Weighted cluster bounds for the Kondo–Hubbard model on the sawtooth chain at n = 1

Spin-½ electrons move on an infinite one-dimensional lattice with sites A and B in each cell. Each site i also has a localized spin ½, labelled i′. Each cell's bonds, with the far end's cell offset in brackets, are of two types:
  α (base): A–A(1), with t = 1
  β (teeth): A–B, B–A(1), with t = 0.7
Coordination numbers are 4 for A, and 2 for B.

  H = −Σ_bonds t T_ij + Σ_sites [U d_i + J_K S_i·S_i′],

with T_ij = Σ_σ (c†_iσ c_jσ + h.c.), n_i = n_i↑ + n_i↓, d_i = n_i↑ n_i↓ and S_i the spin at i. Here U = 8 and J_K = 2. There is n = 1 electron per site, and e is the ground-state energy per site. How well do clusters of 2 to 5 sites, and stars, bound e from below?

Bounds are rounded outwards (lower ones down, upper ones up), and levels are rounded down unless marked “about”. Unless stated otherwise, gaps and percentages come from the printed numbers.

Single bonds. Sharing each site's terms equally among its bonds writes H − μ Σ n_i, with μ = 4, as a sum of two-site operators h.
  α, 1 per cell (1 = A, 2 = A): h = −T_12 + 0.5(S_1·S_1′ + S_2·S_2′) + 2(d_1 + d_2) − (n_1 + n_2). With N = 0 to 4 electrons the lowest levels are 0, −1.125 − 0.25√21 ≥ −2.2707, −2.875 − 0.125√17 ≥ −3.3904, −1.125 − 0.25√21 ≥ −2.2707 and 0.
  β, 2 per cell (1 = A, 2 = B): h = −0.7 T_12 + 0.5 S_1·S_1′ + 2 d_1 + S_2·S_2′ + 4 d_2 − n_1 − 2 n_2. The levels are 0, −2.9994, −4.2702, −2.9994 and 0.
A cell has ⟨Σ n_i⟩ = 2, so e ≥ [−3.3904 + 2 × (−4.2702) + 4 × 2]/2 = −1.9654.

Stars. Give each site its own terms, with μ = 4, and half of each of its bonds. Its neighbours then enter through a single orbital 2, with hopping ½√(Σt²).
  A: Σt² = 2 × 1² + 2 × 0.7², so h = −√0.745 T_12 + 2 S_1·S_1′ + 8 d_1 − 4 n_1, with lowest levels 0, −5.6323, −5.6611, −5.6323 and 0 for N = 0 to 4.
  B: Σt² = 2 × 0.7², so h = −√0.245 T_12 + 2 S_1·S_1′ + 8 d_1 − 4 n_1, with lowest levels 0, −2.75 − 0.15√347 ≥ −5.5442, −5.5473, −2.75 − 0.15√347 ≥ −5.5442 and 0 for N = 0 to 4.
So e ≥ [−5.6611 − 5.5473 + 4 × 2]/2 = −1.6042.

Upper bounds come from trial states. Uncorrelated sites, filled at random so as to minimize just the on-site terms, have energy −1.5. A Fermi sea among frozen local spins (hardly any net spin) gives e ≤ −0.66978. Matrix-product states of bond dimension 16 and 40 give e ≤ −1.59460 and −1.59462. A gap is the distance from a lower bound to −1.59462, relative to the energy −1.5 + 1.59462 = 0.09462 gained over the uncorrelated sites.

Anderson's clusters. Averaging a ground state over the lattice's symmetries keeps its energy and gives equivalent terms equal means. So if a cluster operator h has the same total coefficient, for each type of term, as one cell of H − μ Σ n_i, then 2e − 2μ = ⟨h⟩, which is at least the lowest level λ of h over all sectors of particle number and Sᶻ. Each bound has its own best μ, and a cluster's means refer to a mixture of the lowest states of h with the right density. The table gives the lower bound on e when each total is shared equally, and when the shares are optimized. Sites are named by position, so B1 is site B of cell 1.
row | sites | shape | bonds | largest sector | equal weights | optimized | gap | seconds
(a) | A0 B0 A1 | triangle | 1α 2β | 56 | −1.67548 | −1.67548 | 85% | <0.1
(b) | A0 B0 A1 A2 | triangle, one dangling site | 2α 2β | 346 | −1.64888 | −1.61319 | 20% | 0.5
(c) | A0 B0 A1 B1 | triangle, one dangling site | 1α 3β | 346 | −1.67660 | −1.66310 | 72% | 0.5
(d) | A0 B0 A1 B1 A2 | two triangles | 2α 4β | 2252 | −1.63367 | −1.59701 | 2.5% | 2
With equal weights (c) loses to some smaller cluster. Optimized, (b) with 4 sites beats every equal-weight row.

Number the sites as listed, from 1. Row (b) has bonds α 13 34, β 12 23. Its optimized weights, at μ = 3.96, round to
  h = −0.51 T_13 − 0.49 T_34 − 0.47 T_12 − 0.93 T_23 + 0.06 S_1·S_1′ + 1.93 S_3·S_3′ + 0.01 S_4·S_4′ + 2 S_2·S_2′ − 0.08 d_1 + 8.1 d_3 − 0.02 d_4 + 8 d_2 + 0.04 n_1 − 4.01 n_3 + 0.01 n_4 − 3.96 n_2.
With 0, 1, 2, … electrons the lowest levels are about 0.00, −6.22, −11.134, −11.147, −11.146, −11.147, −11.128, −6.08, 0.16. The proved minimum gives e ≥ [−11.14735 + 3.96 × 2]/2 ≥ −1.61368. A separate certificate, not shown, has less rounded coefficients, and its own minimum over all particle numbers gives −1.61319.

Row (d) has bonds α 13 35, β 12 23 34 45. In its certificate, at μ = 3.95, h is the sum over rows of the coefficient times the average of the operators.
operators | equal share | mean at equal shares (uncertified) | optimized coefficient, rounded
T_ij on β bonds, total −1.4:
  T_12, T_45 | 1/2 | 0.16 | −0.36
  T_23, T_34 | 1/2 | 0.16 | −1.04
S_i·S_i′ on A, total 2:
  S_1·S_1′, S_5·S_5′ | 2/3 | −0.72 | 0.07
  S_3·S_3′ | 1/3 | −0.69 | 1.93
d_i on A, total 8:
  d_1, d_5 | 2/3 | 0.02 | −0.1
  d_3 | 1/3 | 0.03 | 8.1
n_i on A, total −3.95:
  n_1, n_5 | 2/3 | 1.00 | 0.05
  n_3 | 1/3 | 1.00 | −4
The terms that leave no choice add −(T_13 + T_35)/2 + 2(S_2·S_2′ + S_4·S_4′)/2 + 8(d_2 + d_4)/2 − 3.95(n_2 + n_4)/2.
The levels are about 0.00, −5.69, −8.41, −11.082, −11.093, −11.094, −11.092, −11.078, −8.34, −5.57, 0.20. The proved minimum gives e ≥ [−11.09402 + 3.95 × 2]/2 = −1.59701. Equal weights let ⟨S_3·S_3′⟩ exceed ⟨S_1·S_1′⟩ by 0.03, and the optimum brings both to about −0.72.

Reweighting (d) gains 0.03666, or 94% of its gap at equal weights. By the unrounded bounds of separate runs, reweighting only S_i·S_i′ gives 36% of that gain, only d_i gives 8%, only n_i gives under 1% and only T_ij gives under 1%. Reweighting all but S_i·S_i′ gives 82%, all but d_i gives 41%, all but n_i gives 50% and all but T_ij gives 57%.

Result: −1.59701 ≤ e ≤ −1.59462, a gap of 2.5%. The lower bound comes from row (d), as worked above.